Classical Heisenberg spins on the checkerboard lattice, with J₁, J₂, J₄ and J₅

The infinite checkerboard lattice consists of the integer points (x, y) with x + y odd, with metric R² = x² + y². Only symmetries that also keep the grid of points with x and y both even count. Each site has a classical unit vector S in three dimensions, and H = Σ J Sᵢ·Sⱼ, counting each pair once, with couplings labelled by symmetry class.

class | R² | example | pairs per site
1 | 2 | (1,0) to (0,1) | 2
2 | 4 | (−1,0) to (1,0) | 1
4 | 10 | (3,0) to (0,1) | 4
5 | 16 | (−3,0) to (1,0) | 1

Bound the ground-state energy per site, E₀, for (J₁, J₂, J₄, J₅) = (−10, 1, −3, −1), (3, 1, −1, −1), (12, −3, 4, 4) and (8, 3, −3, −3).

Decimal bounds are rounded outwards (lower ones down, upper ones up). The field that saturates the spins is rounded up, and gaps come from the printed bounds.

The Luttinger–Tisza method relaxes |S| = 1 on every site to ⟨|S|²⟩ = 1 on average. The energy is then a quadratic form in Fourier modes, so E₀ ≥ min λ(k), where λ is the lowest eigenvalue of Λ = ½ Σ J e^(ik·r), summed over the separations r from one sublattice to another. Here k·r = ux + vy, and the sublattices are those of (0,1) and (1,0). The nonzero upper entries are
Λ₁₁ = J₂ cos 2v + J₅ cos 4v
Λ₁₂ = 2J₁ cos u cos v + 2J₄(cos 3u cos v + cos u cos 3v)
Λ₂₂ = J₂ cos 2u + J₅ cos 4u

Symmetric points of the zone, with some exact eigenvalues, are:
k₁ = (0°, 0°): J₂ + J₅ − 2J₁ − 4J₄, 2J₁ + J₂ + 4J₄ + J₅
k₂ = (90°, 0°): J₅ − J₂, J₂ + J₅
k₃ = (90°, 90°): J₅ − J₂ (×2)

For (−10, 1, −3, −1), in terms of each class's mean C = ⟨Sᵢ·Sⱼ⟩, the energy per site is E = −20C₁ + C₂ − 12C₄ − C₅ ≥ −34. A squared sum of the spins a, b, c, … of a cluster is never negative, and averaging it over the cluster's symmetry images constrains these means. Brackets give the classes of its pairs. Elaborate squares can do better than simple ones, but are listed only where they match the best bound from λ.
On the triangle a (0,−1), b (3,0), c (0,1) [ac in class 2; ab, bc in 4], ⟨|a − 2b + c|²⟩ = 6 + 2C₂ − 8C₄, so L₁ = 3 + C₂ − 4C₄ ≥ 0. So E + 32 = L₁ + 20(1 − C₁) + 8(1 − C₄) + (1 − C₅) ≥ 0.
In floating point, λ = −32, −2, −2 at the symmetric points. The least found is −32, at k₁.
Collinear spins at azimuth k·r + φ on the site at r (one φ for each sublattice), with k = (0°, 0°), φ = (0°, 0°), all at polar angle 90° (as whenever none is given), have C = (1, 1, 1, 1) and E = −32. So E₀ = −32. Relative to the size of the upper bound, the gaps were 6.3% (bonds) and 0 (squares).

For (3, 1, −1, −1), E = 6C₁ + C₂ − 4C₄ − C₅ ≥ −12.
On the 4-site cluster a (0,−1), b (1,0), c (3,0), d (0,1) [ab, bd in 1; ad, bc in 2; ac, cd in 4], ⟨|a + b − c + d|²⟩ = 4 + 4C₁ − 4C₄, so L₂ = 1 + C₁ − C₄ ≥ 0.
On a (0,−1), b (−1,0), c (1,0), d (3,0), e (0,1) [ab, ac, be, ce in 1; ae, bc, cd in 2; ad, de in 4; bd in 5], L₃ = ⟨|a + b + c − d + e|²⟩ = 5 + 8C₁ + 2C₂ − 4C₄ − 2C₅ ≥ 0. So E + 9/2 = 2L₂ + (1/2)L₃ ≥ 0.
Here λ = −2, −2, −2 at the symmetric points. The least found is −4.0251, at k = (56.6°, 0°). A grid of N steps along each reciprocal period misses at most B(2π/N)²/8, where B sums bounds on Λ's second derivatives in those phases. With B = 23, the grids N = 8, 64, 8192 (refined only where needed, in interval arithmetic) have the least λ = −4, −4.0248, −4.025097, and so prove E₀ ≥ −5.8, −4.053, −4.0251.
Coplanar spins with k = (56.9°, 0°), φ = (0°, 180°) have C = (−0.54610, 0.29823, 0.22038, 0.16285) and E ≤ −4.0227. So −4.0251 ≤ E₀ ≤ −4.0227. The gaps were 198% (bonds), 12% (squares) and 0.060% (Luttinger–Tisza). The lower bound used only ⟨|S|²⟩ = 1, so it holds for every mode. The uniform mode has eigenvalue 2, so at magnetization M, E ≥ −4.0251 + 6.0251M², and a field h ≥ 12.06, which adds −hM, saturates the spins.

For (12, −3, 4, 4), E = 24C₁ − 3C₂ + 16C₄ + 4C₅ ≥ −47.
On (−3,0), (1,0), (0,1) [bc in 1; ac in 4; ab in 5], ⟨|a + b + 2c|²⟩ = 6 + 4C₁ + 4C₄ + 2C₅, so L₄ = 3 + 2C₁ + 2C₄ + C₅ ≥ 0. So E + 39 = 4L₄ + 16(1 + C₁) + 3(1 − C₂) + 8(1 + C₄) ≥ 0.
Here λ = −39, 1, 7 at the symmetric points. The least found is −39, at k₁.
Collinear spins with k = (0°, 0°), φ = (0°, 180°) have C = (−1, 1, −1, 1) and E = −39. So E₀ = −39. The gaps were 21% (bonds) and 0 (squares).

For (8, 3, −3, −3), E = 16C₁ + 3C₂ − 12C₄ − 3C₅ ≥ −34.
On the sites of L₂, L₅ = ⟨|a + b − 2c + d|²⟩ = 7 + 4C₁ − 2C₂ − 8C₄ ≥ 0.
On the sites of L₁, L₆ = ⟨|a − b + c|²⟩ = 3 + 2C₂ − 4C₄ ≥ 0. So E + 13 = 3L₂ + (3/2)L₃ + (1/4)L₅ + (1/4)L₆ ≥ 0.
Here λ = −4, −6, −6 at the symmetric points. The least found is −11.0417, at k = (47.4°, 47.4°). With B = 68, the grids N = 8, 64, 8192 have the least λ = −11, −11.0404, −11.04167, and so prove E₀ ≥ −16.3, −11.123, −11.0417.
Coplanar spins with k = (47.4°, 47.4°), φ = (0°, 180°) have C = (−0.45816, −0.08368, 0.53484, −0.98600) and E ≤ −11.0416. So −11.0417 ≤ E₀ ≤ −11.0416. The gaps were 208% (bonds), 18% (squares) and 0.00091% (Luttinger–Tisza, all from the grid and rounding).